Concavity in a coupling for the quantum Fredrickson–Andersen model on an open chain of three sites

The bonds ⟨ij⟩ are 1–2, 2–3. Each site is 0 or 1 (excited, at energy δ), and at least one is excited. A site flips with amplitude −g times its number of excited neighbours. Bound the lowest eigenvalue E(δ) over the whole range given, and at its midpoint the ground-state mean O of dH/dδ, which is the number of excited sites.
  (a) g = 2 on site 2 and 3 elsewhere; 0 ≤ δ ≤ 6
  (b) g = 1; 2 ≤ δ ≤ 4
  (c) g = 2 on site 2 and 1 elsewhere; −2 ≤ δ ≤ 4
  (d) g = 3 on site 2 and 2 elsewhere; 0 ≤ δ ≤ 2

Bounds are rounded outwards (lower ones down, upper ones up). Percentages come from the rounded numbers as printed.

(a) No off-diagonal element is positive, so by Perron–Frobenius some ground state is nonnegative and has every symmetry. Up to the site permutation (1 3), the amplitudes (with their weights) are ψ₁ on 100 (2), ψ₂ on 010 (1), ψ₃ on 110 (2), ψ₄ on 101 (1), ψ₅ on 111 (1). The weight w counts the configurations that share an amplitude. H is symmetric for the squared norm Σ wψ², and ⟨H⟩ = Σ wψ(Hψ)/Σ wψ². On the amplitudes, H acts as
  (Hψ)₁ = δψ₁ − 2ψ₃
  (Hψ)₂ = δψ₂ − 6ψ₃
  (Hψ)₃ = −2ψ₁ − 3ψ₂ + 2δψ₃ − 3ψ₅
  (Hψ)₄ = 2δψ₄ − 4ψ₅
  (Hψ)₅ = −6ψ₃ − 4ψ₄ + 3δψ₅

For any positive ψ, the lowest level is a weighted average of the entry-by-entry ratios Hψ/ψ, as the overlap of ψ with that nonnegative ground state shows. So the least ratio is a lower bound (Barta). Barta's bound at the two ends:
  at δ = 0, ψ = (8, 24, 28, 21, 36) gives Hψ = (−56, −168, −196, −144, −252) and E ≥ −7
  at δ = 6, ψ = (17, 49, 24, 5, 11) gives Hψ = (54, 150, 74, 16, 34) and E ≥ 150/49 ≥ 3.06
A minimum of linear functions is concave, so in between E lies above the chord through these bounds: E ≥ −7 + 1.676δ, with its left end kept and its slope rounded down.

The trial state (5, 15, 11, 4, 8) gives
  E ≤ [−220 − 990 − 1738 − 128 − 656 + (50 + 225 + 484 + 32 + 192)δ]/(50 + 225 + 242 + 16 + 64) = (−3732 + 983δ)/597,
so −1.972 ≤ E(3) ≤ −1.31. The midpoint's ground state is a trial state at both ends, so E(midpoint ± s) ≤ E(midpoint) ± sO. Thus (3.06 + 1.31)/3 ≤ O ≤ (−1.31 + 7)/3, or 1.456 ≤ O ≤ 1.897. Numerically (uncertified) E(3) ≈ −1.314 and O ≈ 1.641, so the range is 27% of |O|.

(b) Now
  (Hψ)₁ = δψ₁ − ψ₃
  (Hψ)₂ = δψ₂ − 2ψ₃
  (Hψ)₃ = −ψ₁ − ψ₂ + 2δψ₃ − ψ₅
  (Hψ)₄ = 2δψ₄ − 2ψ₅
  (Hψ)₅ = −2ψ₃ − 2ψ₄ + 3δψ₅

Barta's bound at the two ends:
  at δ = 2, ψ = (24, 47, 27, 9, 14) gives Hψ = (21, 40, 23, 8, 12) and E ≥ 40/47 ≥ 0.85
  at δ = 4, ψ = (22, 44, 15, 2, 4) gives Hψ = (73, 146, 50, 8, 14) and E ≥ 73/22 ≥ 3.31
The chord gives E ≥ −1.61 + 1.23δ.

The trial state (7, 14, 6, 1, 2) gives
  E ≤ [−84 − 168 − 276 − 4 − 28 + (98 + 196 + 144 + 2 + 12)δ]/(98 + 196 + 72 + 1 + 4) = (−560 + 452δ)/371,
so 2.080 ≤ E(3) ≤ 2.15. The ends then give (3.31 − 2.15) ≤ O ≤ (2.15 − 0.85), or 1.160 ≤ O ≤ 1.300. Numerically E(3) ≈ 2.145 and O ≈ 1.219, so the range is 11% of |O|.

(c) Now
  (Hψ)₁ = δψ₁ − 2ψ₃
  (Hψ)₂ = δψ₂ − 2ψ₃
  (Hψ)₃ = −2ψ₁ − ψ₂ + 2δψ₃ − ψ₅
  (Hψ)₄ = 2δψ₄ − 4ψ₅
  (Hψ)₅ = −2ψ₃ − 4ψ₄ + 3δψ₅

Barta's bound at the two ends:
  at δ = −2, ψ = (3, 3, 11, 37, 50) gives Hψ = (−28, −28, −103, −348, −470) and E ≥ −348/37 ≥ −9.41
  at δ = 4, ψ = (44, 44, 27, 7, 9) gives Hψ = (122, 122, 75, 20, 26) and E ≥ 61/22 ≥ 2.77
The chord gives E ≥ −5.35 + 2.03δ.

The trial state (2, 2, 3, 6, 6) gives
  E ≤ [−24 − 12 − 72 − 144 − 180 + (8 + 4 + 36 + 72 + 108)δ]/(8 + 4 + 18 + 36 + 36) = (−432 + 228δ)/102,
so −3.320 ≤ E(1) ≤ −2. The ends then give (2.77 + 2)/3 ≤ O ≤ (−2 + 9.41)/3, or 1.590 ≤ O ≤ 2.470. Numerically E(1) ≈ −2.000 and O ≈ 2.235, so the range is 39% of |O|.

(d) Now
  (Hψ)₁ = δψ₁ − 3ψ₃
  (Hψ)₂ = δψ₂ − 4ψ₃
  (Hψ)₃ = −3ψ₁ − 2ψ₂ + 2δψ₃ − 2ψ₅
  (Hψ)₄ = 2δψ₄ − 6ψ₅
  (Hψ)₅ = −4ψ₃ − 6ψ₄ + 3δψ₅

Barta's bound at the two ends:
  at δ = 0, ψ = (10, 14, 23, 44, 51) gives Hψ = (−69, −92, −160, −306, −356) and E ≥ −356/51 ≥ −6.99
  at δ = 2, ψ = (26, 35, 39, 49, 53) gives Hψ = (−65, −86, −98, −122, −132) and E ≥ −98/39 ≥ −2.52
The chord gives E ≥ −6.99 + 2.235δ.

The trial state (3, 4, 6, 10, 11) gives
  E ≤ [−108 − 96 − 468 − 660 − 924 + (18 + 16 + 144 + 200 + 363)δ]/(18 + 16 + 72 + 100 + 121) = (−2256 + 741δ)/327,
so −4.755 ≤ E(1) ≤ −4.63. The ends then give (−2.52 + 4.63) ≤ O ≤ (−4.63 + 6.99), or 2.110 ≤ O ≤ 2.360. Numerically E(1) ≈ −4.636 and O ≈ 2.244, so the range is 11% of |O|.